H at the focus of a paraboloid: a two-sided bound from Temple's inequality, and the terms that raise the lower bound

An electron moves at distance r from a nucleus of charge 1 fixed at the origin. A hard wall confines it to r − z ≤ 4. E is the ground-state energy. In atomic units
  H = −∇²/2 + V, with V = −1/r.
The task is to bound E from both sides, without a basis set. Proved bounds are rounded outwards at each step, starting from unrounded values. The window and the final percentages come from the printed energies, and a number after “at most” is rounded up.

The configurations are |z| ≤ r with r − z ≤ 4. The lowest state is unique and has no nodes, so it is a function of r and z. With Δ = ∇²,
  |∇r|² = 1, |∇z|² = 1, ∇r·∇z = z/r, Δr = 2/r, Δz = 0.

Let E₁ be the next level among states of this form, or the start of their continuum if there is none. On these states (H − E)(H − E₁) ≥ 0, as no level lies between. For a trial state with mean ⟨H⟩ < E₁ and variance σ² = ⟨H²⟩ − ⟨H⟩², that gives
  ⟨H⟩ − σ²/(E₁ − ⟨H⟩) ≤ E ≤ ⟨H⟩ (Temple's inequality).
E₁ may be replaced by a proved lower bound that is still above ⟨H⟩, but not by a variational estimate, which is too high. So first bound E₁ from below.

Leaving out the wall can only lower each level. What is left is K = −∇²/2 − 1/r. This is hydrogen-like, with levels −1/(2n²), and among all states with this angular momentum about the axis there is one with n = 1 below those with n = 2. This proves E₁ ≥ −0.125.

So use E₁ ≥ −0.125. Now take ψ = wP exp(−S), where w = 4 − r + z vanishes on the wall. For any function g,
  H(g exp(−S)) = (Wg + ∇S·∇g − Δg/2) exp(−S), with W = V + ΔS/2 − |∇S|²/2.
The variance is the mean square of Hψ/ψ − ⟨H⟩, the deviation of the local energy. Each round shows how much of it lies in a few regions, but chooses its term by scanning a fixed list of 17 terms for P and 1 for S. A constant in a denominator is tried at two values, and the better is used. Terms are ranked by the lower bound that they give. The best term, one of the next four, the one with the lowest ⟨H⟩ and a few drawn at random are shortlisted and optimized more thoroughly, and the best of them is kept. A large variational calculation, which is no part of the proof, is done first to set the regions and the constants, to measure gains and to judge when to stop.
The tables below are only computed. Those of the shortlists use unrounded values, and leave out near-ties with the best. For each state that is kept, P is optimized again after S is rounded, and ⟨H⟩ and σ² are enclosed by quadrature with rigorous error bounds.

Start with S = 0.7r and P = 1.
Then ⟨H⟩ ≈ −0.40627 and σ² ≤ 0.0214. Temple's correction is at most 0.0214/0.281 ≤ 0.0762, which proves −0.4825 ≤ E ≤ −0.4062.

Round 1. Of four regions, which may overlap, those with the most variance are:
  region | probability | share of σ² | mean deviation there
  r > 2.5 | 16% | 16% | 0.08
  z < −0.7 | 4% | 44% | −0.40
  z > 1.6 | 19% | 13% | 0.12
With all the parameters optimized again for each shortlisted term:
  term | its coefficient | ⟨H⟩ | σ² | lower bound
  r² in P | 0.073 | −0.37808 | 0.0213 | −0.4621
  z in S | 0.23 | −0.43041 | 0.00417 | −0.4441
  z in P | −0.19 | −0.42896 | 0.00680 | −0.4513
Keep z in S. Rounded, S = 0.73r + 0.23z and P = 1.
Then ⟨H⟩ ≈ −0.43028 and σ² ≤ 0.00423. Temple's correction is at most 0.00423/0.305 ≤ 0.0139, which proves −0.4442 ≤ E ≤ −0.4302.

Round 2. Of four regions, which may overlap, those with the most variance are:
  region | probability | share of σ² | mean deviation there
  r < 0.46 | 8% | 10% | −0.005
  r > 2.5 | 7% | 14% | −0.030
  z < −0.7 | 8% | 62% | −0.05
With all the parameters optimized again for each shortlisted term:
  term | its coefficient | ⟨H⟩ | σ² | lower bound
  rz in P | −0.052 | −0.42493 | 0.00335 | −0.4361
  z² in P | 0.040 | −0.42935 | 0.00280 | −0.4386
  1/(2 + r − z) in P | 0.69 | −0.43103 | 0.00124 | −0.4351
  r² in P | 0.040 | −0.42830 | 0.00265 | −0.4370
  z⁴ in P | 0.0028 | −0.42850 | 0.00431 | −0.4427
  r²z in P | −0.018 | −0.41991 | 0.00465 | −0.4357
Keep 1/(2 + r − z) in P. Rounded, S = 0.64r + 0.29z and P = 1 + 0.7/(2 + r − z).
Then ⟨H⟩ ≈ −0.431050 and σ² ≤ 0.00124. Temple's correction is at most 0.00124/0.306 ≤ 0.00406, which proves −0.43511 ≤ E ≤ −0.43104.

Round 3. Of four regions, which may overlap, those with the most variance are:
  region | probability | share of σ² | mean deviation there
  r < 0.46 | 8% | 20% | −0.024
  r > 2.5 | 8% | 12% | within ±0.0005
  z < −0.7 | 8% | 52% | 0.020
With all the parameters optimized again for each shortlisted term:
  term | its coefficient | ⟨H⟩ | σ² | lower bound
  r² in P | 0.017 | −0.430488 | 0.00121 | −0.43443
  1/(0.5 + r − z) in P | −0.044 | −0.431125 | 6.55×10⁻⁴ | −0.43327
  r²z in P | −0.012 | −0.427378 | 0.00167 | −0.43291
Keep r²z in P, although 1/(0.5 + r − z) in P gives a lower ⟨H⟩. Rounded, S = 0.68r + 0.26z and P = 1 + 0.4/(2 + r − z) − 0.012r²z.
Then ⟨H⟩ ≈ −0.427392 and σ² ≤ 0.00169. Temple's correction is at most 0.00169/0.302 ≤ 0.00560, which proves −0.43300 ≤ E ≤ −0.42739.

Round 4. Of four regions, which may overlap, those with the most variance are:
  region | probability | share of σ² | mean deviation there
  r > 2.5 | 5% | 77% | −0.07
  z < −0.7 | 9% | 8% | 0.014
  z > 1.6 | 6% | 77% | −0.07
With all the parameters optimized again for each shortlisted term:
  term | its coefficient | ⟨H⟩ | σ² | lower bound
  z²/(3 + r) in P | 0.043 | −0.427832 | 0.00149 | −0.43275
  1/(1 + r²) in P | 0.043 | −0.428489 | 0.00123 | −0.43254
  rz² in P | 0.010 | −0.430581 | 3.42×10⁻⁴ | −0.43170
  r³ in P | 0.0041 | −0.430213 | 6.36×10⁻⁴ | −0.43230
Keep rz² in P. Rounded, S = 0.7r + 0.233z and P = 1 + 0.24/(2 + r − z) − 0.012r²z + 0.01rz².
Then ⟨H⟩ ≈ −0.430543 and σ² ≤ 3.55×10⁻⁴. Temple's correction is at most 3.55×10⁻⁴/0.305 ≤ 0.00117, which proves −0.43172 ≤ E ≤ −0.43054.

Round 5. Of four regions, which may overlap, those with the most variance are:
  region | probability | share of σ² | mean deviation there
  r > 2.5 | 7% | 81% | −0.045
  z < −0.7 | 8% | 4% | 0.010
  z > 1.6 | 7% | 55% | −0.022
With all the parameters optimized again for each shortlisted term:
  term | its coefficient | ⟨H⟩ | σ² | lower bound
  r²z² in P | no gain (meaning under about 1% of what is left to gain)
  r³ in P | 0.0033 | −0.4311926 | 3.77×10⁻⁵ | −0.431316
  r² in P | 0.011 | −0.4310480 | 1.26×10⁻⁴ | −0.431460
  z²/r in P | −0.0024 | −0.4306294 | 3.22×10⁻⁴ | −0.431682
  1/(3 + r) in P | 0.32 | −0.4307506 | 2.75×10⁻⁴ | −0.431649
Keep r³ in P. Rounded, S = 0.71r + 0.22z and P = 1 + 0.18/(2 + r − z) − 0.0113r²z + 0.009rz² + 0.0033r³.
Then ⟨H⟩ ≈ −0.4311934 and σ² ≤ 3.82×10⁻⁵. Temple's correction is at most 3.82×10⁻⁵/0.306 ≤ 1.25×10⁻⁴, which proves −0.431319 ≤ E ≤ −0.431193.

Round 6. Of four regions, which may overlap, those with the most variance are:
  region | probability | share of σ² | mean deviation there
  r > 2.5 | 8% | 51% | −0.001
  z < −0.7 | 8% | 20% | −0.0019
  z > 1.6 | 8% | 35% | 0.001
With all the parameters optimized again for each shortlisted term:
  term | its coefficient | ⟨H⟩ | σ² | lower bound
  z³/r in P | −0.0048 | −0.43120748 | 1.52×10⁻⁵ | −0.4312572
  z³ in P | −0.0031 | −0.43121837 | 4.79×10⁻⁶ | −0.4312340
  1/(0.5 + r) in P | no gain
  z²/r in P | no gain
Keep z³ in P. Rounded, S = 0.71r + 0.218z and P = 1 + 0.18/(2 + r − z) − 0.0097r²z + 0.0096rz² + 0.00326r³ − 0.0031z³.
Then ⟨H⟩ ≈ −0.43121809 and σ² ≤ 5.01×10⁻⁶. Temple's correction is at most 5.01×10⁻⁶/0.306 ≤ 1.64×10⁻⁵, which proves −0.4312345 ≤ E ≤ −0.4312180.
Only six rounds were planned, so stop here.

The window is 1.7×10⁻⁵ wide, at most 3.9×10⁻⁵ of the binding energy below the continuum at 0. The large variational calculation gives E ≈ −0.4312189 and E₁ ≤ −0.077 (computed). So 95% of the window lies below E, and a better bound on E₁ could cut Temple's correction by at most 14%.